The Ising ferromagnet in a field on the triangle-centred kagome lattice, from its Lee–Yang zeros

The infinite triangle-centred kagome lattice has sites A to E in each cell (r₁,r₂). The bonds are A–B, A–C(−1,0), A–E(0,−1), B–C, B–C(−1,0), B–D, B–E, B–E(0,−1), C–D, C–E, C–E(1,−1), D–E and their translates, where a bare letter means cell 0. Relative to all spins up, each bond of unlike spins has weight u = e^(−2βJ) = 3/4, and each down spin z = e^(−2βh) = 1/2. Bound p = lim (ln Z)/N per site.

Bounds are rounded outwards (lower ones down, upper ones up), and the table's gaps come from the printed numbers.

By Lee and Yang all zeros lie at z = e^(iθ), so p is the mean of g(x) = ½ ln(1/4 + (1/2)x) over x = 2 − 2cos θ in [0, 4], and g's derivatives alternate in sign. The cluster expansion p = Σ bₖzᵏ gives cₖ = ⟨cos kθ⟩ = −k bₖ, and then ⟨x⟩ = 2 − 2c₁, ⟨x²⟩ = 6 − 8c₁ + 2c₂, and so on.

A cell has two sites of coordination 3 and three sites of coordination 6, twelve bonds, eight triangles and six four-rings. Expanding the density of down spins on Weitz's tree of self-avoiding walks gives, per cell of five sites:
5b₁ = 2u³ + 3u⁶, so c₁ ≈ −0.2755
5b₂ = −u⁶ + 6u⁷ − 6u⁹ + 6u¹⁰ − (15/2)u¹², so c₂ ≈ −0.1091
5b₃ = 3u⁸ + (20/3)u⁹ − 12u¹⁰ + 12u¹¹ + 11u¹² − 48u¹³ + 12u¹⁴ + 30u¹⁵ − 42u¹⁶ + 29u¹⁸, so c₃ ≈ −0.1184
5b₄ = 2u⁹ + 12u¹⁰ − 6u¹¹ − (25/2)u¹² + 48u¹³ − 81u¹⁴ − 38u¹⁵ + 168u¹⁶ − 216u¹⁷ − 69u¹⁸ + 384u¹⁹ − 165u²⁰ − 174u²¹ + 282u²² − (543/4)u²⁴, so c₄ ≈ −0.07230
5b₅ = 6u¹⁰ + 6u¹¹ + 4u¹² − 24u¹³ + 63u¹⁴ − (88/5)u¹⁵ − 300u¹⁶ + 360u¹⁷ − 100u¹⁸ − 792u¹⁹ + 1443u²⁰ − 240u²¹ − 1806u²² + 2682u²³ + 195u²⁴ − 3060u²⁵ + 1701u²⁶ + 1086u²⁷ − 1914u²⁸ + (3543/5)u³⁰, so c₅ ≈ −0.02525
The next cₖ are about 0.0146, 0.0341, 0.0445.

For k = 0, 1, …, the moments mₖ = ⟨xᵏ⟩ begin 1, 26123/10240, then about 7.98612, 27.1938, 96.5008, 350.804. The means of (4 − x)xᵏ begin 14837/10240, then about 2.21818, 4.75065, 12.2745, 35.1994. These means, and the rules and series below, use the unrounded cₖ.

A Gauss, Radau or Lobatto rule replaces the spectrum by a few weighted nodes with the same moments up to order K, fixing none, one or both ends of x's range as nodes. The others are the roots of a polynomial that is orthogonal under the weight which vanishes at those ends. The rule integrates a Hermite interpolant of g, whose remainder has one sign, so rules with a node at 0 give lower bounds and the others upper bounds.
K = 1: Lobatto gives 0.3622 g(0) + 0.6378 g(4) ≈ −0.2511 + 0.2586, so p ≥ 0.007.
   Gauss gives g(2.551), so p ≤ 0.212.
K = 2: Radau gives 0.1851 g(0) + 0.8149 g(3.130) ≈ −0.1283 + 0.2429, so p ≥ 0.114.
   Radau gives 0.5868 g(1.531) + 0.4132 g(4) ≈ 0.005 + 0.168, so p ≤ 0.173.
K = 3: Lobatto gives 0.1033 g(0) + 0.55734 g(2.1417) + 0.3394 g(4) ≈ −0.0716 + 0.0775 + 0.1376, so p ≥ 0.143.
   Gauss, from the roots of x² − 4.614x + 3.785, gives 0.4017 g(1.067) + 0.5983 g(3.547) ≈ −0.049 + 0.211, so p ≤ 0.162.
K = 4: Radau, from the roots of x² − 5.184x + 5.569, gives 0.05929 g(0) + 0.4178 g(1.520) + 0.5229 g(3.664) ≈ −0.0411 + 0.0021 + 0.1917, so p ≥ 0.1527.
   Radau, from the roots of x² − 3.6918x + 2.3730, gives 0.2992 g(0.8289) + 0.43978 g(2.8629) + 0.2610 g(4) ≈ −0.06116 + 0.11427 + 0.10583, so p ≤ 0.1590.

Gaps are relative to the last row's midpoint, p ≈ 0.157.
K | p ≥ | p ≤ | gap/p
5 | 0.1558 | 0.1580 | 1.4%
6 | 0.15690 | 0.15769 | 0.50%
7 | 0.15729 | 0.15758 | 0.18%
8 | 0.15743 | 0.15754 | 0.070%
These rules and 8 exact moments took 0.7 s. The cluster expansion begins with about 0.1378 + 0.01364 + 0.004933 + 0.001130 ≈ 0.1575. Over a range of z, K = 8 gives:
z | p ≥ | p ≤
1/10 | 0.028140 | 0.028141
1/4 | 0.072984 | 0.072985
1/2 | 0.15743 | 0.15754
3/4 | 0.2571 | 0.2592
9/10 | 0.3214 | 0.3290

The magnetization is M = ⟨(3/4)/(1/4 + (1/2)x)⟩. That function's derivatives have the opposite signs, so the K = 8 rules swap sides and give 0.6309 ≤ M ≤ 0.6326. Using only |cₖ| ≤ 1 beyond order 8 would leave a gap of 0.00079 in p, 7.2 times the one in the row K = 8.